Density-matrix bounds for BeH₃⁻ as its Be–H bonds stretch, (6e, 7o)

The model geometry is planar D3h, with these bond lengths in Å: each Be–H 1.43. From there Be–H1, Be–H2 and Be–H3 are set to r = 1.2, 1.43, 1.7, 2.1, 2.4, 2.9 and 3.6 Å, the pieces moving rigidly. At each point H is the Coulomb Hamiltonian of 6 electrons in the 7 natural orbitals of a ¹A₁ CASSCF/cc-pVDZ solution, with 1 inner orbital (1 a₁) kept full. This finite model is defined by its integrals in double precision, and its lower bounds say nothing about the continuum.

Orbitals at 1.43 Å (C2v labels; main atomic weights; outer means beyond the valence shells):
1 (a₁): σ(Be–H2, Be–H3); H2/H3 1s 57%, Be 2s 38%
2 (b₂): σ(Be–H2, Be–H3); H2/H3 1s 85%, Be 2p 15%
3 (a₁): σ(Be–H1); H1 1s 73%, Be 2p 13%
4 (a₁): σ*(Be–H); Be 2s 55%, H2/H3 1s 28%
5 (b₂): on Be; Be 2p 77%, H2/H3 1s 14%
6 (a₁): σ*(Be–H1); Be 2p 77%, H1 1s 11%
7 (b₁): outer

E(r) is H's lowest singlet eigenvalue, in millihartree (mEh) from −16.335 hartree. The correlation energy will mean its depth below the restricted Hartree–Fock solution of H that is reached from Φ, the closed-shell determinant of these orbitals with most weight in that state. How do the lower bounds hold up along this path, and do MP2 or coupled cluster fall below them?

Energy bounds are rounded outwards (lower ones down, upper ones up), and MP2, CCSD and CCSD(T) energies towards E. The bounds' gaps, and the percentages that follow, come from the printed numbers.

⟨H⟩ is linear in the one- and two-electron density matrices (the moments), so its minimum under conditions that every state obeys is a lower bound, here certified in interval arithmetic. The minimizing moments are called the optimum. With annihilators a, occupations n = a†a and their total N, ⟨B†B⟩ ≥ 0 for any linear combination B of monomials aa (D), a†a† (Q) or a†a (G). For aaa (T1) or a†aa (T2), the three-electron terms cancel in ⟨B†B + BB†⟩ ≥ 0. The moments are spin-invariant, and obey the sum rules ⟨X(N − 6)⟩ = ⟨XS_z⟩ = 0 for X = 1 or a†a.

Full CI gives the trial state Ψ (¹A₁), which is numerically exact, so the gaps below are the lower bounds' own slack.
r | natural occupations | weight of Φ | correlation energy | E ≤
1.2 Å | 1.99 1.98 1.98 0.02 0.02 0.01 0.01 | 0.97 | 41.9 | 5.537
1.43 Å | 1.98 1.98 1.97 0.02 0.02 0.02 0.01 | 0.97 | 43.5 | −43.912
1.7 Å | 1.97 1.97 1.96 0.04 0.02 0.02 0.00 | 0.95 | 52.0 | −23.145
2.1 Å | 1.95 1.93 1.93 0.09 0.05 0.05 0.00 | 0.91 | 72.3 | 55.775
2.4 Å | 1.92 1.89 1.88 0.17 0.07 0.07 0.00 | 0.85 | 92.9 | 117.205
2.9 Å | 1.88 1.76 1.75 0.37 0.12 0.12 0.00 | 0.72 | 136 | 196.362
3.6 Å | 1.91 1.86 1.11 0.90 0.12 0.09 0.00 | 0.48 | 218 | 250.921

Lower bounds, with each gap as a share of the correlation energy:
r | DQ | DQG | DQG+T1 | DQG+T1+T2
1.2 Å | −32.1 (90%) | 2.21 (7.9%) | 4.932 (1.4%) | 5.518 (0.045%)
1.43 Å | −75.2 (72%) | −47.34 (7.9%) | −44.437 (1.2%) | −43.931 (0.044%)
1.7 Å | −52.4 (56%) | −25.75 (5.0%) | −23.578 (0.83%) | −23.161 (0.031%)
2.1 Å | 15.8 (55%) | 52.64 (4.3%) | 55.122 (0.90%) | 55.733 (0.058%)
2.4 Å | 65.8 (55%) | 112.67 (4.9%) | 116.229 (1.1%) | 117.098 (0.12%)
2.9 Å | 41.6 (114%) | 186.49 (7.3%) | 194.32 (1.5%) | 195.975 (0.28%)
3.6 Å | 35 (99.0%) | 241.66 (4.2%) | 249.367 (0.71%) | 250.660 (0.12%)
mean seconds | 0.03 | 0.06 | 0.1 | 0.6

Next is the DQG optimum, uncertified. An eigenvalue is the least value of a condition's mean square over B with coefficients of norm 1 (– if above −10⁻⁵).
r | DQG gap | largest difference from Ψ's occupations | T1 eigenvalue | T2 eigenvalue | gap closed by T1
1.2 Å | 3.327 | 0.0027 | −0.0034 | −0.0046 | 82%
1.43 Å | 3.428 | 0.0037 | −0.0048 | −0.0072 | 85%
1.7 Å | 2.605 | 0.0025 | −0.0045 | −0.0071 | 83%
2.1 Å | 3.135 | 0.0037 | −0.0077 | −0.013 | 79%
2.4 Å | 4.535 | 0.012 | −0.013 | −0.023 | 78%
2.9 Å | 9.872 | 0.045 | −0.027 | −0.044 | 79%
3.6 Å | 9.261 | 0.097 | −0.030 | −0.047 | 83%

At 1.43 Å, Ψ has the leading weights |2220000⟩ 0.969, |1121100⟩ 0.0061, |2200020⟩ 0.0037 (digits are occupations of that point's natural orbitals, in order). The DQG optimum violates T2, for example on orbitals 1, 2 [σ(Be–H2, Be–H3)], 4 [σ*(Be–H)] and 5 [on Be]. Take B₁ = a†₁↓a₄↓a₂↑ and B₂ = a†₁↓a₅↓a₁↑ (braces are anticommutators).
rounded mean of | Ψ | DQG
{B₁†, B₁} = (1−n₁↓)n₂↑n₄↓ + n₁↓(1−n₂↑)(1−n₄↓) = n₁↓ − n₁↓n₂↑ − n₁↓n₄↓ + n₂↑n₄↓ | 0.0059 | 0.0047
{B₂†, B₂} = n₁↑(1−n₁↓)n₅↓ + (1−n₁↑)n₁↓(1−n₅↓) | 0.0048 | 0.0016
{B₁†, B₂} = [(1−n₁↓) + n₁↓]a†₂↑a†₄↓a₅↓a₁↑ = a†₂↑a†₄↓a₅↓a₁↑ | −0.0041 | −0.0037
In the last column the cross term's size exceeds the Cauchy–Schwarz limit √(0.0047×0.0016) = 0.0027. For B = B₁ + B₂, ⟨B†B + BB†⟩ = 0.0047 + 0.0016 − 2×0.0037 = −0.0011, against 0.0025 in Ψ. Alone, this 2×2 block gives E ≥ −47.29, closing 1.5% of the gap.

That optimum also violates T1, for example on orbitals 1, 2 [σ(Be–H2, Be–H3)], 4 [σ*(Be–H)], 5 [on Be] and 6 [σ*(Be–H1)]. Take B₁ = a₆↑a₅↑a₂↓ and B₂ = a₆↑a₄↑a₁↓.
rounded mean of | Ψ | DQG
{B₁†, B₁} = n₂↓n₅↑n₆↑ + (1−n₂↓)(1−n₅↑)(1−n₆↑) = 1 − n₂↓ − n₅↑ − n₆↑ + n₂↓n₅↑ + n₂↓n₆↑ + n₅↑n₆↑ | 0.0046 | 0.0050
{B₂†, B₂} = n₁↓n₄↑n₆↑ + (1−n₁↓)(1−n₄↑)(1−n₆↑) | 0.0031 | 0.0007
{B₁†, B₂} = [n₆↑ + (1−n₆↑)]a†₂↓a†₅↑a₄↑a₁↓ = a†₂↓a†₅↑a₄↑a₁↓ | −0.0034 | −0.0030
In the last column the cross term's size exceeds the Cauchy–Schwarz limit √(0.0050×0.0007) = 0.0019. For B = B₁ + 2B₂, ⟨B†B + BB†⟩ = 0.0050 + 4×0.0007 − 4×0.0030 = −0.0042, against 0.0034 in Ψ. Alone, this 2×2 block gives E ≥ −47.30, closing 1.2% of the gap.

At 2.9 Å, where the DQG gap is largest in mEh, Ψ has the leading weights |2220000⟩ 0.716, |2202000⟩ 0.053, |2022000⟩ 0.045. The DQG optimum violates T2, for example on orbitals 4 [σ*(Be–H)], 5 [σ*(Be–H2, Be–H3)] and 6 [σ*(Be–H1)]. Take B₁ = a†₆↓a₅↑a₄↑ and B₂ = a†₅↓a₆↑a₄↑.
rounded mean of | Ψ | DQG
{B₁†, B₁} = n₄↑n₅↑(1−n₆↓) + (1−n₄↑)(1−n₅↑)n₆↓ = n₆↓ + n₄↑n₅↑ − n₄↑n₆↓ − n₅↑n₆↓ | 0.022 | 0.004
{B₂†, B₂} = n₄↑(1−n₅↓)n₆↑ + (1−n₄↑)n₅↓(1−n₆↑) | 0.021 | 0.004
{B₁†, B₂} = −[n₄↑ + (1−n₄↑)]a†₅↑a†₅↓a₆↓a₆↑ = −a†₅↑a†₅↓a₆↓a₆↑ | −0.006 | −0.019
In the last column the cross term's size exceeds the Cauchy–Schwarz limit √(0.004×0.004) = 0.004. For B = B₁ + B₂, ⟨B†B + BB†⟩ = 0.004 + 0.004 − 2×0.019 = −0.030, against 0.031 in Ψ. Alone, this 2×2 block gives E ≥ 186.72, closing 2.3% of the gap.

That optimum also violates T1, for example on orbitals 1 [σ(Be–H)], 2 [σ(Be–H1)], 3 [σ(Be–H2, Be–H3)], 4 [σ*(Be–H)] and 6 [σ*(Be–H1)]. Take B₁ = a₄↓a₃↑a₁↑ and B₂ = a₆↓a₃↑a₂↑.
rounded mean of | Ψ | DQG
{B₁†, B₁} = n₁↑n₃↑n₄↓ + (1−n₁↑)(1−n₃↑)(1−n₄↓) = 1 − n₁↑ − n₃↑ − n₄↓ + n₁↑n₃↑ + n₁↑n₄↓ + n₃↑n₄↓ | 0.075 | 0.110
{B₂†, B₂} = n₂↑n₃↑n₆↓ + (1−n₂↑)(1−n₃↑)(1−n₆↓) | 0.022 | 0.004
{B₁†, B₂} = [n₃↑ + (1−n₃↑)]a†₁↑a†₄↓a₆↓a₂↑ = a†₁↑a†₄↓a₆↓a₂↑ | −0.035 | −0.039
In the last column the cross term's size exceeds the Cauchy–Schwarz limit √(0.110×0.004) = 0.021. For B = B₁ + 2B₂, ⟨B†B + BB†⟩ = 0.110 + 4×0.004 − 4×0.039 = −0.030, against 0.023 in Ψ. Alone, this 2×2 block gives E ≥ 186.61, closing 1.2% of the gap.

At 3.6 Å, Ψ has the leading weights |2220000⟩ 0.483, |2202000⟩ 0.387, |2111100⟩ 0.032. The DQG optimum violates T2, for example on orbitals 3 [nonbonding], 4 [σ*(Be–H2, Be–H3)] and 5 [Be 2p]. Take B₁ = a†₃↓a₄↑a₃↑ and B₂ = a†₅↓a₅↑a₄↑.
rounded mean of | Ψ | DQG
{B₁†, B₁} = n₃↑(1−n₃↓)n₄↑ + (1−n₃↑)n₃↓(1−n₄↑) = n₃↓ − n₃↑n₃↓ + n₃↑n₄↑ − n₃↓n₄↑ | 0.026 | 0.057
{B₂†, B₂} = n₄↑n₅↑(1−n₅↓) + (1−n₄↑)(1−n₅↑)n₅↓ | 0.009 | −0.001
{B₁†, B₂} = −[n₄↑ + (1−n₄↑)]a†₃↑a†₅↓a₅↑a₃↓ = −a†₃↑a†₅↓a₅↑a₃↓ | 0.014 | 0.027
The last column's −0.001 for B₂ is already impossible, and the cross term makes it worse. For B = B₁ − 2B₂, ⟨B†B + BB†⟩ = 0.057 − 4×0.001 − 4×0.027 = −0.055, against 0.006 in Ψ. Alone, this 2×2 block, the better of two tried, gives E ≥ 242.06, closing 4.3% of the gap.

MP2, CCSD (iterated from the CISD amplitudes) and CCSD(T) are floating-point values for the same H, on the restricted Hartree–Fock solution that Φ relaxes to. A value below a lower bound is marked with the first rung that shows it. Unmarked values lie above E.
r | HOMO–LUMO gap (hartree) | MP2 | CCSD | CCSD(T)
1.2 Å | 1.03 | 18.5 | 5.601 | 5.553
1.43 Å | 0.96 | −29.5 | −43.822 | −43.883
1.7 Å | 0.74 | −3.8 | −23.016 | −23.102
2.1 Å | 0.53 | 86.1 | 56.14 | 55.875
2.4 Å | 0.41 | 158.6 | 118.01 | 117.382
2.9 Å | 0.28 | 259.4 | 198.9 | 196.475
3.6 Å | 0.15 | 334.8 | 248.4 < DQG+T1 | 236.7 < DQG
CCSD is below this H's exact energy at 3.6 Å, by at least 250.660 − 248.4 = 2.26 mEh (1.0% of the correlation energy). CCSD(T) is below this H's exact energy at 3.6 Å, by at least 250.660 − 236.7 = 13.96 mEh (6.4% of the correlation energy).

One point's lower bound and another's upper bound enclose E(3.6 Å) − E(1.43 Å), which the trial energies put at 294.833.
conditions | at least | at most | width over that
DQG | 241.66 − (−43.912) = 285.572 | 250.921 − (−47.34) = 298.261 | 4.3%
DQG+T1 | 249.367 − (−43.912) = 293.279 | 250.921 − (−44.437) = 295.358 | 0.71%
DQG+T1+T2 | 250.660 − (−43.912) = 294.572 | 250.921 − (−43.931) = 294.852 | 0.095%
DQG proves that 1.43 Å is the lowest of these points in this orbital space, whereas DQ cannot rule out 1.7 Å.